Building a superpotential for the smeared Cornell potential for charmonium, one function at a time

In the continuum in three dimensions, H = −0.625∇² + V(r), in GeV and GeV⁻¹, for two quarks of mass 1.6, with V(r) = −0.6 erf(0.5r)/r + 0.18r. Bound the lowest level E with ℓ = 0 and with ℓ = 1 by factorizing H. Errors are relative to the kinetic energy.

Bounds are rounded outwards (lower ones down, upper ones up). Errors come from the printed numbers, unless stated otherwise.

For ℓ = 0 and any φ(r), let A = d/dr − 1/r + φ. On reduced radial functions H = 0.625A†A + L, where L = V + 0.625(φ′ + 2φ/r − φ²), so E ≥ inf L (Barta), as A†A ≥ 0. If the solution of Au = 0 has a finite norm and energy, it gives the upper bound ⟨L⟩. Maximizing inf L is a convex problem. Of 32 candidate terms, each step adds the one that does best and can be rounded and proved in interval arithmetic, with near ties going to the shorter formula. A few of the others, picked by rank, are compared with it, using unrounded and uncertified optima. The tables give each step's bounds, L at a few radii, and the time to round and prove the lower bound. Errors are measured from the middle of the node count's interval.

1. Alone, r e^(−0.2r) leaves an error of 12%. Using r/(25 + r²) instead would make it 1.5 times as large, and using √r instead would make it 1.5 times as large. With φ = 0.43r e^(−0.2r), L = 0.18r − 0.6 erf(0.5r)/r + 0.80625e^(−0.2r) − 0.05375r e^(−0.2r) − 0.1155625r²e^(−0.4r) ≥ 0.367, tightest at r ≈ 2.2.
2. Adding r e^(−0.25r²) removes 66% of the error. That gain would be 98% as large with r/(4 + r²), under 1% with e^(−r) and under 1% with a constant. With φ = 0.46r e^(−0.2r) − 0.058r e^(−0.25r²), L = 0.18r − 0.6 erf(0.5r)/r + 0.8625e^(−0.2r) − 0.0575r e^(−0.2r) − 0.13225r²e^(−0.4r) − 0.10875e^(−0.25r²) + 0.018125r²e^(−0.25r²) + 0.03335r²e^(−0.05r(4 + 5r)) − 0.0021025r²e^(−0.5r²) ≥ 0.387, tightest at r ≈ 1.1 and 2.6.
3. Adding r e^(−0.04r²) removes 45% of the error. That gain would be 43% as large with r/√(25 + r²), under 1% with e^(−r) and under 1% with a constant. With φ = 0.8r e^(−0.2r) − 0.1r e^(−0.25r²) − 0.2392r e^(−0.04r²), φ′ = 0.16(5 − r)e^(−0.2r) + 0.05(r² − 2)e^(−0.25r²) + 0.009568(2r² − 25)e^(−0.04r²) and L ≥ 0.3917, tightest at r ≈ 1.4 and 3.2.
4. Adding r/(1 + r²) removes 92% of the error. That gain would be 99% as large with r/√(25 + r²). With φ = 0.924r e^(−0.2r) − 0.074r e^(−0.25r²) − 0.32563r e^(−0.04r²) − 0.0999r/(1 + r²), φ′ = 0.1848(5 − r)e^(−0.2r) + 0.037(r² − 2)e^(−0.25r²) + 0.0130252(2r² − 25)e^(−0.04r²) + 0.0999(1 + r)(r − 1)/(1 + r²)² and L ≥ 0.397, tightest at r ≈ 0.64, 1.6 and 2.9.
5. Adding r/√(25 + r²) removes 52% of the error. That gain would be 83% as large with r e^(−0.5r). With φ = 0.56r e^(−0.2r) − 0.033r e^(−0.25r²) − 0.203r e^(−0.04r²) − 0.0426r/(1 + r²) + 14r/(23√(25 + r²)), φ′ = 0.112(5 − r)e^(−0.2r) + 0.0165(r² − 2)e^(−0.25r²) + 0.00812(2r² − 25)e^(−0.04r²) + 0.0426(1 + r)(r − 1)/(1 + r²)² + 350/(23(25 + r²)^(3/2)) and L ≥ 0.39724, tightest at r ≈ 1.7 and 3.4.

A validated node count gives 0.39746485 < E < 0.39746486, with a kinetic energy near 0.252.
step | lower | error | upper | error | L(0.3) | L(1.2) | L(2.1) | L(3.2) | L(5) | time
1 | 0.367 | 12% | u ∉ L² | – | 0.453 | 0.395 | 0.367 | 0.398 | 0.587 | 20 ms
2 | 0.387 | 4.2% | u ∉ L² | – | 0.401 | 0.388 | 0.389 | 0.394 | 0.545 | 40 ms
3 | 0.3917 | 2.3% | u ∉ L² | – | 0.4662 | 0.3928 | 0.3961 | 0.3918 | 0.4303 | 60 ms
4 | 0.397 | 0.18% | u ∉ L² | – | 0.40587 | 0.39734 | 0.39734 | 0.39715 | 0.39838 | 0.1 s
5 | 0.39724 | 0.089% | 0.3974665 | 0.00065% | 0.39956 | 0.39760 | 0.39740 | 0.39726 | 0.39760 | 0.2 s

Refitting without one term multiplies the final unrounded error by 11 (r e^(−0.2r)), 5.0 (r e^(−0.25r²)), 11 (r e^(−0.04r²)), 2.5 (r/(1 + r²)) and 2.2 (r/√(25 + r²)). At step 5 the dual optimum (uncertified), the lowest-energy distribution that these terms can't rule out, puts probabilities 0.0861, 0.5972, 0.2864 and 0.0303 at r ≈ 0.5324, 1.706, 3.355 and 4.644. Its ⟨r⟩ ≈ 2.17 and ⟨V⟩ ≈ 0.145 compare with the true 2.17 and 0.145.

For ℓ = 1, L = V + 0.625(φ′ + 4φ/r − φ²).

1. Alone, r e^(−0.1r) leaves an error of 6.3%. Using √r instead would make it 1.4 times as large, and using r/(25 + r²) instead would make it 2.0 times as large. With φ = 0.335r e^(−0.1r), L = 0.18r − 0.6 erf(0.5r)/r + 1.046875e^(−0.1r) − 0.0209375r e^(−0.1r) − 0.070140625r²e^(−0.2r) ≥ 0.705, tightest at r ≈ 4.8.
2. Adding r/√(25 + r²) removes 88% of the error. That gain would be 98% as large with r e^(−r). With φ = 0.47r e^(−0.1r) − 0.636r/√(25 + r²), L = 0.18r − 0.6 erf(0.5r)/r + 1.46875e^(−0.1r) − 0.029375r e^(−0.1r) − 0.1380625r²e^(−0.2r) − 1.9875/√(25 + r²) + 0.37365r²e^(−0.1r)/√(25 + r²) − 0.25281r²/(25 + r²) + 0.3975r²/(25 + r²)^(3/2) ≥ 0.7246, tightest at r ≈ 1.7 and 3.7.
3. Adding r e^(−0.04r²) removes 29% of the error. That gain would be 97% as large with r/√(1 + r²). With φ = 0.56r e^(−0.1r) − 0.97r/√(25 + r²) − 0.0121r e^(−0.04r²), φ′ = 0.056(10 − r)e^(−0.1r) − 24.25/(25 + r²)^(3/2) + 0.000484(2r² − 25)e^(−0.04r²) and L ≥ 0.7254, tightest at r ≈ 2.1 and 4.2.

A validated node count gives 0.72731 < E < 0.72732, with a kinetic energy near 0.353.
step | lower | error | upper | error | L(0.9) | L(2) | L(3.1) | L(4.3) | L(6) | time
1 | 0.705 | 6.3% | u ∉ L² | – | 0.737 | 0.742 | 0.728 | 0.708 | 0.725 | 20 ms
2 | 0.7246 | 0.77% | u ∉ L² | – | 0.7275 | 0.7249 | 0.7251 | 0.7261 | 0.7639 | 50 ms
3 | 0.7254 | 0.54% | u ∉ L² | – | 0.7382 | 0.7255 | 0.7264 | 0.7255 | 0.7479 | 80 ms

At step 3 the dual optimum (uncertified), the lowest-energy distribution that these terms can't rule out, puts probabilities 0.4996 and 0.5004 at r ≈ 2.06 and 4.26. Its ⟨r⟩ ≈ 3.16 and ⟨V⟩ ≈ 0.374 compare with the true 3.16 and 0.374.